Stark shift of methyl nitrite at 20 kV/cm

Treat methyl nitrite (SMILES CON=O), with the dihedral O–N–O–C near 180°, as a rigid rotor with principal axes a, b and c, ignoring nuclear spin and any torsion or inversion (whose tunnelling can average away a component of a real dipole). Its calculated dipole (B3LYP/def2-SVPD) is 2.51 D along the a axis and 0.76 D along the b axis. With no angular momentum about the field, a state is a function of the field's direction n = (x, y, z) in the frame (a, b, c). In GHz, with its rounded rotational constants, a coupling of 0.5034 per D·kV/cm and L = −i n×∇ on the unit sphere,

H = 49.2 L_x² + 4.97 L_y² + 4.65 L_z² − 25.3x − 7.7y.

Bound its lowest eigenvalue E, and how well 20 kV/cm orients the dipole. All claims are about this model, not about experiment.

Bounds, including derived ones and any figure marked "at least", are rounded outwards (lower ones down, upper ones up), and the field term's minimum is rounded down. Gaps and percentages come from the printed bounds.

The field term alone gives E ≥ −26.4458. To use the kinetic energy, take Barta's bound E ≥ min Hψ/ψ with ψ = exp(k·n). The linear part of this local energy is (9.62k_x − 25.3)x + (53.85k_y − 7.7)y, when k_z = 0, and the rest is −49.2(n×k)_x² − 4.97(n×k)_y² − 4.65(n×k)_z². Cancelling the linear part, with k ≈ (2.63, 0.143, 0), proves E ≥ −35.4, worse than before. The better choice k = (1.3, 0.12, 0) has

Hψ/ψ ≈ −12.794x − 1.238y − 0.067x² + 1.451xy − 7.859y² − 9.108z².

Add 9.11(x² + y² + z² − 1), which is zero, and complete the squares:

9.043(x + 0.08022y − 0.7074)² + 1.193(y − 0.08871)² + 0.00222z² − 13.645.

Done in exact fractions, this gives E ≥ −13.65.

From above, k = (1.56, 0.13, 0) has |⟨n⟩| = coth 2|k| − 1/(2|k|) = 0.6844179, with |k| = 1.565407, and energy (0.6844179/1.565407)(4.81·1.56² + 26.925·0.13² − 25.3·1.56 − 7.7·0.13). Hence E ≤ −12.376.

For a convergent ladder, keep the spherical harmonics up to J, and within the rest replace the field term by its minimum, about −26.4458. That lowers H and leaves only shell J + 1 coupled; higher shells lie above 4.65(J + 2)(J + 3) − 26.4458. At J = 0 the coupled levels solve E = −25.3²/[3(−16.83 − E)] − 7.7²/[3(27.40 − E)], the rest of shell 1 lies at 27.72, and the bound is the least of all these.

J | lower | Ritz (upper) | gap/|E| | time
0 | −26 | 0 | 209% | 5 ms
1 | −15.0 | −10.7 | 35% | 5 ms
2 | −12.52 | −12.34 | 1.4% | 5 ms
3 | −12.4513 | −12.4482 | 0.025% | 5 ms
4 | −12.450545 | −12.450519 | 0.00021% | 7 ms
5 | −12.450541 | −12.450540 | 8.0×10⁻⁶% | 7 ms

So the exponentials miss E by 9.6% from below and 0.60% from above, and the ladder passes them at J = 2 and J = 3. Second-order perturbation theory, −(25.3²/9.62 + 7.7²/53.85)/3 = −22.5, is too low by at least 10. Harmonic libration about the field, with quanta 15.68 and 21.48, gives half their sum less 26.4458, or −7.87, too high by at least 4.5. Taken alone, the dipole along a gives [−12.234, −12.233] and the dipole along b gives [−0.36585, −0.36584]; their sum is too low by at least 0.14.

E is concave in the field, and its slope against the relative field is −√(25.3² + 7.7²)⟨cos⟩, for the angle between dipole and field. At 19.8 and 20.2 kV/cm it is at least −12.27336 and −12.62816, against at most −12.45054 midway. So (−12.27336 + 12.45054)/0.01 ≤ √(25.3² + 7.7²)⟨cos⟩ ≤ (−12.45054 + 12.62816)/0.01, and for methyl nitrite ⟨cos⟩ lies in [0.6699, 0.6717]. The last Ritz state has ⟨n⟩ = (0.684, 0.056, 0), uncertified, for a dipole along (0.957, 0.291, 0). The next eigenvalue of this H, 9.62 above E without a field, lies in [12.26663, 12.26665] by the last row's matrices, which is 24.7171 to 24.7172 above it.

Gaps and ratios use the printed bounds unless stated. Intermediate decimals and uncertified values are each rounded from full precision. The comparisons with E use the table's best bounds, which are tighter than the worked exponentials'.